The scattering parameter of the finite-range potential (1 − r²)²/r in the d wave, bounded by its Born series

In the continuum in three dimensions, H = −∇² + g v(r) (ħ = 1, mass ½), with v(r) = (1 − r²)²/r for r < 1 and v = 0 beyond. At zero energy and ℓ = 2 the radial function R approaches r² − a/r³. How tightly do N Born terms confine a at g = 400 and g = −25, and what changes with ℓ = 3?

Bounds are rounded outwards (lower ones down, upper ones up), as is the limit on the eigenvalues x, but coefficients in formulas go to the nearest. Percentages, except shares of μ, come from the printed numbers.

Expand R/r² = Σ(−g)ⁿfₙ from the free solution f₀ = 1. Later orders are bounded and solve −fₙ₊₁″ − 6fₙ₊₁′/r = v fₙ with fₙ₊₁′(1) = −5fₙ₊₁(1). Then a = m₀g − m₁g² + m₂g³ − …, with mₙ = fₙ₊₁(1).

v f₀ = 1/r − 2r + r³
f₁ = 8/75 − r/6 + r³/12 − r⁵/50
m₀ = 1/300 ≈ 0.003333333
v f₁ = 8/(75r) − 1/6 − 16r/75 + 5r²/12 + 8r³/75 − 53r⁴/150 + 37r⁶/300 − r⁸/50
f₂ = 129/20000 − 4r/225 + r²/84 + 2r³/225 − 5r⁴/432 − 4r⁵/1875 + 53r⁶/9900 − 37r⁸/31200 + r¹⁰/7500
m₁ = 1004/16891875 ≈ 0.00005943686
m₂ ≈ 1.485419×10⁻⁶, m₃ ≈ 4.191954×10⁻⁸, m₄ ≈ 1.246924×10⁻⁹, m₅ ≈ 3.802819×10⁻¹¹, m₆ ≈ 1.174319×10⁻¹²

These are moments of a positive measure μ on the eigenvalues x of the Birman–Schwinger kernel K = √v (−∇²)⁻¹ √v, and a = ∫ g dμ/(1 + gx). Here Tr K = 8/75 ≈ 0.10667 and Tr K³ ≈ 0.000037548, which exceeds each x³, so 0 < x < 1/29. For g > −29, Jensen's inequality for dμ shows that (g/300)/(1 + 4016g/225225) is below a for repulsion and above it for attraction. For x dμ it gives a ≤ g/300 − (1004g²/16891875)/(1 + 0.0249915g). For (1 − 29x)dμ, whose mean is (m₁ − 29m₂)/(m₀ − 29m₁) ≈ 0.0101634, it gives a ≥ 0.00228237g/(1 + 0.0101634g) + 0.00105096g/(1 + g/29). With m₀m₂ − m₁² ≈ 1.4187×10⁻⁹, m₀m₃ − m₁m₂ ≈ 5.1443×10⁻¹¹ and m₁m₃ − m₂² ≈ 2.8510×10⁻¹³, the two-point Gauss rule sharpens the first formula to (g/300 + 0.0000614361g²)/(1 + 0.0362619g + 0.000200962g²). Decimals are shown rounded, while these formulas, the Born sums and the bounds use unrounded ones. The tables use such rules for N moments, fixing nodes at the ends of the range as needed (Radau, Lobatto), and gaps are relative to a as found by direct integration.

At g = 400 the series diverges, its radius being below m₀/m₁ ≈ 56.08:
N | Born sum | lower | upper | gap
1 | 1.333 | 0.090 | 1.34 | 463%
2 | −8.177 | 0.163 | 0.691 | 196%
3 | 86.89 | 0.208 | 0.469 | 97%
4 | −986.2 | 0.234 | 0.370 | 50%
5 | 11780 | 0.245 | 0.312 | 25%
6 | −144000 | 0.2603 | 0.299 | 14%
7 | 1780000 | 0.2623 | 0.2778 | 5.7%
Direct integration (uncertified) gives 0.2699, so the upper bound has 74% of the slack at N = 4. The hard sphere's a ≤ 1 beats the upper bound up to N = 1.

At g = −25 the sector has no bound state, since 25 < 29:
N | Born sum | lower | upper | gap
1 | −0.08333 | −0.605 | −0.083 | 244%
2 | −0.1205 | −0.353 | −0.150 | 95%
3 | −0.1437 | −0.267 | −0.182 | 40%
4 | −0.1601 | −0.244 | −0.2051 | 18%
5 | −0.1722 | −0.229 | −0.2118 | 8.0%
6 | −0.1815 | −0.2202 | −0.21383 | 3.0%
7 | −0.1887 | −0.2155 | −0.214127 | 0.64%
Direct integration (uncertified) gives −0.214181, so the four-term sum misses by 25% and the Gauss rule by 4.2%.

With ℓ = 3, R approaches r³ − a/r⁴, R/r³ = Σ(−g)ⁿfₙ, f₀ = 1 and −fₙ₊₁″ − 8fₙ₊₁′/r = v fₙ with fₙ₊₁′(1) = −7fₙ₊₁(1):
v f₀ = 1/r − 2r + r³
f₁ = 8/105 − r/8 + r³/15 − r⁵/60
m₀ = 1/840 ≈ 0.001190476
v f₁ = 8/(105r) − 1/8 − 16r/105 + 19r²/60 + 8r³/105 − 11r⁴/40 + r⁶/10 − r⁸/60
f₂ = 281/88200 − r/105 + r²/144 + 8r³/1575 − 19r⁴/2640 − 2r⁵/1575 + 11r⁶/3120 − r⁸/1200 + r¹⁰/10200
m₁ = 254/26801775 ≈ 9.476984×10⁻⁶
m₂ = 10487/90053964000, m₃ ≈ 1.701048×10⁻⁹
Now Tr K = 8/105 ≈ 0.076190 and Tr K² = 1/1764 ≈ 0.00056689, so 0 < x < 1/41. For g > −41, 0.00105575g/(1 + 0.00586397g) + 0.000134731g/(1 + g/41) ≤ a ≤ g/840 − (254g²/26801775)/(1 + 10487g/853440). At g = 400 that is 0.131 ≤ a ≤ 0.220, around the integrated 0.164, a gap of 54% instead of 97%. The Gauss rule (g/840 + 0.0000129921g²)/(1 + 0.0188740g + 0.0000524297g²) gives a ≥ 0.150. Numerically, the largest x is 1/56.91 instead of 1/31.94, and its share of μ 21% instead of 37%.